An organic radical with 16 nuclei, in a field

An electron spin 1/2 has H = 300 Sᶻ + Σ A S·I (model values, MHz) with 2 × ¹⁴N (I = 1, A = 30), 3 × ¹⁴N (I = 1, A = 15), 6 × ¹³C (I = 1/2, A = 5), 4 × ²H (I = 1, A = 1) and 1 × ¹H (I = 1/2, A = −8). Bound the lowest energy E at M = Sᶻ + Σ Iᶻ = −5, 0 and 7.

Bounds are rounded outwards (lower ones down, upper ones up), and the pieces' minima and the coefficients in Hψ/ψ are rounded down. Gains and percentages come from the printed bounds.

A star of bonds has no sign problem, so by Perron–Frobenius each group's total spin K is maximal in the lowest state, K = (2, 3, 3, 4, 1/2). Give each a piece A S·K + βSᶻ − μm, with m = Sᶻ + Kᶻ. These sum to H − μM if Σβ = 300 + 4μ, and then E ≥ μM + the sum of their minima. Their lower Breit–Rabi levels are −A/4 − μm − ½√(A²(K+½)² + 2Aβm + β²), or AK/2 ± β/2 − μm in the stretched states m = ±(K+½). With μ = 0, β = (169, 93, 31, 7, 0) gives E ≥ −118.627 − 71.537 − 23.846 − 5.688 − 2.000 = −221.698 at every M.

Barta's bound is E ≥ min Hψ/ψ for any ψ > 0, with the off-diagonal elements made negative. View a group as 2K qubits with n up, and take ψ = Π zⁿ. To the diagonal energy, flip-flops add −Σ|A|z(2K − n)/2 with the electron up, and −Σ|A|n/(2z) with it down.

M = −5. The basis state Sᶻ = −1/2, Kᶻ = (2, 1, −3, −4, −1/2) gives E ≤ −(300 + 30×2 + 15×1 − 5×3 − 1×4 + 8×1/2)/2 = −180. With μ = −7 the minima are:
  A = 30, β = 126.5, at m = 3/2: −7.5 + 10.5 − ½√(75² + 11385 + 126.5²) ≥ −87.847
  A = 15, β = 141.4, at m = 1/2: −3.75 + 3.5 − ½√(52.5² + 2121 + 141.4²) ≥ −79.104
  A = 5, β = 16.3, at m = −5/2: −1.25 − 17.5 − ½√(17.5² − 407.5 + 16.3²) ≥ −25.162
  A = 1, β = −2.7, at m = −7/2: −0.25 − 24.5 − ½√(4.5² + 18.9 + 2.7²) ≥ −28.158
  A = −8, β = −9.5, at m = −1 (stretched): −2 + 4.75 − 7 ≥ −4.250
So E ≥ −87.847 − 79.104 − 25.162 − 28.158 − 4.250 + 35 = −189.521. With z = (3.07, 2.49, 0.312, 0.0499, 1), Hψ/ψ is at least:
  electron up, Σn = 7: −215.13 + 61.05n₁ + 26.175n₂ + 3.28n₃ + 0.524n₄, least at (0, 0, 0, 6, 1): −211.986
  electron down, Σn = 8: −90 − 19.886n₁ − 10.513n₂ − 10.513n₃ − 10.521n₄, least at (4, 0, 0, 4, 0): −211.628
So E ≥ −211.986 by Barta. Diagonalizing 433 states certifies [−185.196, −185.195], with ⟨Kᶻ⟩ ≈ (1.89, 1.07, −2.98, −4.00, −0.50).

M = 0. The basis state Sᶻ = −1/2, Kᶻ = (2, 3, 0, −4, −1/2) gives E ≤ −(300 + 30×2 + 15×3 − 1×4 + 8×1/2)/2 = −202.5. With μ = −2.4 the minima are:
  A = 30, β = 150.5, at m = 3/2: −7.5 + 3.6 − ½√(75² + 13545 + 150.5²) ≥ −106.150
  A = 15, β = 82.5, at m = 5/2: −3.75 + 6 − ½√(52.5² + 6187.5 + 82.5²) ≥ −60.500
  A = 5, β = 58.6, at m = −1/2: −1.25 − 1.2 − ½√(17.5² − 293 + 58.6²) ≥ −31.807
  A = 1, β = 2.7, at m = −9/2 (stretched): 2 − 1.35 − 10.8 ≥ −10.150
  A = −8, β = −3.9, at m = −1 (stretched): −2 + 1.95 − 2.4 ≥ −2.450
So E ≥ −106.150 − 60.500 − 31.807 − 10.150 − 2.450 = −211.057. With z = (3, 3, 3, 1, 1), Hψ/ψ is at least:
  electron up, Σn = 12: −278 + 60n₁ + 30n₂ + 10n₃ + n₄, least at (0, 0, 3, 8, 1): −240
  electron down, Σn = 13: −90 − 20n₁ − 10n₂ − 3.334n₃ − n₄, least at (4, 6, 3, 0, 0): −240.002
So E ≥ −240.002 by Barta. Diagonalizing 810 states certifies [−205.9223, −205.9222], with ⟨Kᶻ⟩ ≈ (1.99, 2.98, 0.02, −4.00, −0.50).

M = 7. The basis state Sᶻ = −1/2, Kᶻ = (2, 3, 3, 0, −1/2) gives E ≤ −(300 + 30×2 + 15×3 + 5×3 + 8×1/2)/2 = −212. With μ = −0.5 the minima are:
  A = 30, β = 163.4, at m = 3/2: −7.5 + 0.75 − ½√(75² + 14706 + 163.4²) ≥ −115.183
  A = 15, β = 89.8, at m = 5/2: −3.75 + 1.25 − ½√(52.5² + 6735 + 89.8²) ≥ −68.749
  A = 5, β = 30, at m = 5/2: −1.25 + 1.25 − ½√(17.5² + 750 + 30²) ≥ −22.115
  A = 1, β = 15.7, at m = −1/2: −0.25 − 0.25 − ½√(4.5² − 15.7 + 15.7²) ≥ −8.423
  A = −8, β = −0.9, at m = −1 (stretched): −2 + 0.45 − 0.5 ≥ −2.050
So E ≥ −115.183 − 68.749 − 22.115 − 8.423 − 2.050 − 3.5 = −220.02. With z = (4.2, 7.6, 25, 130, 1), Hψ/ψ is at least:
  electron up, Σn = 19: −1403 + 78n₁ + 64.5n₂ + 65n₃ + 65.5n₄, least at (0, 6, 6, 6, 1): −233
  electron down, Σn = 20: −90 − 18.572n₁ − 8.487n₂ − 2.6n₃ − 0.504n₄, least at (4, 6, 6, 4, 0): −232.826
So E ≥ −233 by Barta. Diagonalizing 225 states certifies [−215.1029, −215.1028], with ⟨Kᶻ⟩ ≈ (1.99, 3.00, 3.00, 0.001, −0.50).

Each bound's distance from the upper end of E's enclosure, relative to that end's gain below the basis state. The last two bounds optimize a log ψ that is quadratic in the n's:
M | gain | pieces | Barta | quadratic, lower | quadratic, upper
−5 | 5.195 | 83% | 516% | −186.43 (24%) | −185.180 (0.29%)
0 | 3.4222 | 150% | 996% | −207.11 (35%) | −205.9205 (0.050%)
7 | 3.1028 | 158% | 577% | −215.43 (11%) | −215.1027 (<0.01%)